One electron on the bare nuclei of C₂H₃FO₂S (SMILES O=C(O)C(F)S)

The 9 nuclei of C₂H₃FO₂S are fixed by this idealized Z-matrix, in bohr and degrees:
O1
C2 O1 2.3
O3 C2 2.55 O1 119
C4 C2 2.9 O1 128 O3 −175
F5 C4 2.6 C2 112 O1 −150
S6 C4 3.45 C2 112 O1 −30
H7 O3 1.85 C2 105 O1 0
H8 C4 2.05 C2 108 O1 90
H9 S6 2.55 C4 96 C2 −60
One nonrelativistic electron in ℝ³ has H = −½Δ − Σ Zᵢ/rᵢ in atomic units. We enclose the deepest levels of this ion, C₂H₃FO₂S⁵⁵⁺.

Bounds are rounded outwards (lower ones down, upper ones up). Percentages come from the printed numbers.

Near a nucleus Z, the other 8 attract by Φ + U₁ + U₂ + …, where the multipole Uₗ has the angular mean square (Mₗrˡ)²/(2l+1), so M₁ is the field. Its 1s level should be near e = −Z²/2 − Φ. Distances are shown rounded, but all sums use them unrounded.
F5: Φ = 8/6.68 + 6/4.56 + 8/5.07 + 6/2.6 + 16/4.88 + 1/6.86 + 1/3.80 + 1/5.18 ≈ 10.276, so e ≈ −50.776. The fields, 0.89 from C4, 0.67 from S6, 0.31 from O3, 0.29 from C2 and 4 more, combine to M₁ = 2.04; M₂ = 0.445 and M₃ = 0.129.
S6: Φ = 8/5.91 + 6/5.27 + 8/7.50 + 6/3.45 + 9/4.88 + 1/8.74 + 1/4.55 + 1/2.55 ≈ 7.867, so e ≈ −135.867. The fields, 0.50 from C4, 0.38 from F5, 0.23 from O1, 0.22 from C2 and 4 more, combine to M₁ = 1.38; M₂ = 0.221 and M₃ = 0.057.

Cutting space into disjoint balls and their exterior, with Neumann conditions, lowers every level. For a nucleus alone in a ball of radius d, the slopes of hydrogen's regular s and p solutions at Zd give floors, in units of Z²: S (d = 0.9) has its first two levels above −0.501×256 and −0.127×256; F (d = 1.1) has its first two levels above −0.501×81 and −0.142×81; O (d = 0.6) has no level under −0.509×64; C (d = 0.7) has no level under −0.522×36; H (d = 0.5) has no level under −3.056. In O1's ball the others attract by at most Σ Z/(distance − 0.6) ≈ 6/1.7 + 8/3.58 + 6/4.08 + 9/6.08 + 16/5.31 + 1/3.55 + 1/5.02 + 1/5.37, which rounds up to 12.4. The exterior's potential is harmonic, so it is lowest on some ball's surface. For each ball, here are that attraction, the floors under its first two levels, and the floor under the potential on its surface.
ball | others | first | second | surface
O1, O3 | 12.4 | −45.0 | – | −25.8
C2 | 18.8 | −37.6 | – | −27.4
C4 | 18.6 | −37.4 | – | −27.2
F5 | 14.2 | −54.8 | −25.8 | −22.4
S6 | 9.9 | −138.2 | −42.5 | −27.7
H8 (the worst H) | 15.8 | −18.9 | – | −17.8
So at most 2 levels lie under ρ = −45, set by O1's first level, and the ground energy is at least −138.2, against −1568 for the united atom. The balls tried give no ρ a full hartree above the 1s levels of C and O, so those aren't enclosed.

With that count, Temple's lower bound lies about σ²/(−45 − e) under the energy of a trial function with variance σ². A plain 1s has σ² ≈ M₁²/Z² + 9M₂²/2Z⁴ + 45M₃²/Z⁶. The factor 1 + Σ Uₗ(1/(lZ²) + r/((l+1)Z)), over l ≤ L, cancels those multipoles and gains about 9M₁²/4Z⁴ + 15M₂²/2Z⁶ + 525M₃²/8Z⁸.
F5: σ² ≈ 2.04²/81 + 0.445²/1458 + 0.129²/11810 ≈ 0.052, and with every remainder bounded it is at most 0.052, costing 0.052/5.78 = 0.0090. Polarizing gains 0.0014 + 2.8×10⁻⁶ + 2.5×10⁻⁸, and leaves σ² ≤ 0.00021, 1.8×10⁻⁵, 1.6×10⁻⁵ for L = 1, 2, 3.
S6: σ² ≈ 1.38²/256 + 0.221²/14564 + 0.057²/372827 ≈ 0.0074, and with every remainder bounded it is at most 0.0075, costing 0.0075/90.9 = 8.3×10⁻⁵. Polarizing gains 6.5×10⁻⁵ + 2.2×10⁻⁸ + 5.0×10⁻¹¹, and leaves σ² ≤ 3.8×10⁻⁶, 4.1×10⁻⁸, 3.2×10⁻⁸ for L = 1, 2, 3.

Lehmann's method treats the 2 functions together: if (H−λ)(H−ρ) is negative on the span of m of them, m levels lie between λ and ρ. Terms between sites are bounded by Cauchy–Schwarz. This and Ritz's upper bounds take 0.2 s of interval arithmetic. The table has each level's enclosure without polarization, its widths before rounding as L grows, and the best enclosure.
level | near | L=0 | widths at L=1, 2, 3 | best | width/Φ
1 | S6 | [−135.866732, −135.866648] | 4×10⁻⁸, 4×10⁻¹⁰, 3×10⁻¹⁰ | [−135.866714689, −135.866714688] | 1×10⁻⁸%
2 | F5 | [−50.7854, −50.7764] | 4×10⁻⁵, 3×10⁻⁶, 2×10⁻⁶ | [−50.777852, −50.777848] | 4×10⁻⁵%

To more digits F5's e is in [−50.7764182, −50.7764181], so level 2 lies between 0.00142 and 0.00144 below it. The balls' −138.2 was 1.7% too low.